Flux 0 or π in the extended Hubbard model on a chain with four-rings and five sites per cell

Spin-½ electrons move on an infinite one-dimensional lattice with sites A, B, C, D and E in each cell. Each cell's bonds, with the far end's cell offset in brackets, are of four types:
  α: A–B
  β: B–C, B–D
  γ: C–E, D–E
  δ: B–E(1)
Coordination numbers are 1 for A, 4 for B, 2 for C and D, and 3 for E.

  H = Σ_bonds [−t T_ij + V n_i n_j] + Σ_sites U d_i,

with T_ij = Σ_σ (c†_iσ c_jσ + h.c.), n_i = n_i↑ + n_i↓ and d_i = n_i↑ n_i↓. Here t = 1, V = 1 and U = 4. In a second model t has the opposite sign on B–C, in every cell. Which has the lower ground-state energy per site e, at n = 4/5, 1, 6/5, 8/5 and 9/5 electrons per site?

Bounds are rounded outwards (lower ones down, upper ones up). Gaps come from the printed numbers.

Only the product of signs around a ring matters. The mean diagonal element of the k-th power of the matrix −t_ij sums closed walks of k steps. For k = 2 to 6 it is 2.4, 0, 12.8, 0 and 76.8 in the first model, and 2.4, 0, 9.6, 0 and 43.2 in the second, so rings of four sites tell them apart.

Lower bounds come from Anderson's argument. In a symmetry-averaged state equivalent terms have equal means, so one cell of H − μ Σ n_i has the same mean as any cluster operator h with the same total coefficient for each type of term. That mean is at least the lowest level of h over all particle numbers, or the sum of these if several clusters share h. The equivalent sites are C ~ D. In the second model the symmetries may change signs of c, so within a type a hopping on a reversed bond counts with a minus sign. The coefficients are optimized on the sites A0 B0 C0 E0 (I) and A0 B0 C0 E1 (II), and then on A0 B0 C0 D0 E0 C1 D1 E1, there with T_ij and S_i·S_j allowed on further pairs (S_i the spin at i), in 13 s a point. Sites are named by position, so B1 is site B of cell 1. Upper bounds are from matrix-product states of bond dimension up to 56. The gap between the two is given relative to the energy that the upper bound gains over uncorrelated sites, filled at random so as to minimize just the on-site terms.

For the first model at n = 6/5, with sites numbered from 1 as listed, the coefficients on four sites, at μ = 5.45, round to
  h on I = −0.38 T_12 − 1.38 T_23 − 2 T_34 + 1.29 d_1 − 0.28 d_2 + 7.56 d_3 + 3.06 d_4 − 0.49 n_1 n_2 + n_2 n_3 + 2 n_3 n_4 − 1.33 n_1 − 0.12 n_2 − 9.81 n_3 − 4.54 n_4.
  h on II = −0.62 T_12 − 0.62 T_23 − T_24 + 2.71 d_1 + 4.28 d_2 + 0.44 d_3 + 0.94 d_4 + 1.49 n_1 n_2 + n_2 n_3 + n_2 n_4 − 4.12 n_1 − 5.33 n_2 − 1.09 n_3 − 0.91 n_4.
With 0, 1, 2, … electrons the lowest levels are about 0.00, −10.65, −15.92, −17.34, −17.730, −17.724, −17.717, −15.42, −9.93 on I; 0.00, −5.84, −9.05, −10.021, −10.022, −10.023, −9.87, −6.89, −0.57 on II. The proved minima give e ≥ [−17.7303 − 10.0233 + 5.45 × 6]/5 ≥ 0.9892. A separate certificate, not shown, has less rounded coefficients, and its own minima over all particle numbers give 0.9902.

The table's other lower bounds, including all those on 8 sites, come from separate certificates that are not shown. Unless stated otherwise, what follows uses the better lower bound in each row.
n | model | lower bound, 4 sites | lower bound, 8 sites | upper bound | uncorrelated sites | gap
4/5 | first | −0.6297 | −0.2294 | −0.1837 | 0.7680 | 4.8%
4/5 | second | −0.6297 | −0.2673 | −0.2559 | 0.7680 | 1.1%
1 | first | 0.0360 | 0.3751 | 0.4189 | 1.2000 | 5.6%
1 | second | 0.0360 | 0.3288 | 0.3399 | 1.2000 | 1.3%
6/5 | first | 0.9902 | 1.3276 | 1.3710 | 2.5280 | 3.8%
6/5 | second | 0.9902 | 1.2284 | 1.2349 | 2.5280 | 0.50%
8/5 | first | 3.9365 | 4.0709 | 4.0965 | 5.4720 | 1.9%
8/5 | second | 3.9365 | 4.1043 | 4.1053 | 5.4720 | 0.073%
9/5 | first | 6.1593 | 6.1971 | 6.2051 | 7.0880 | 0.91%
9/5 | second | 6.1593 | 6.2141 | 6.2142 | 7.0880 | 0.011%

The second energy minus the first lies, at
  n = 4/5: between −0.2673 + 0.1837 = −0.0836 and −0.2559 + 0.2294 = −0.0265, so the second model is lower.
  n = 1: between 0.3288 − 0.4189 = −0.0901 and 0.3399 − 0.3751 = −0.0352, so the second model is lower.
  n = 6/5: between 1.2284 − 1.3710 = −0.1426 and 1.2349 − 1.3276 = −0.0927, so the second model is lower.
  n = 8/5: between 4.1043 − 4.0965 = 0.0078 and 4.1053 − 4.0709 = 0.0344, so the first model is lower.
  n = 9/5: between 6.2141 − 6.2051 = 0.009 and 6.2142 − 6.1971 = 0.0171, so the first model is lower.
The 4-site bound has no ring in it, so it cannot tell the models apart. By continuity the two energies cross between n = 6/5 and 8/5.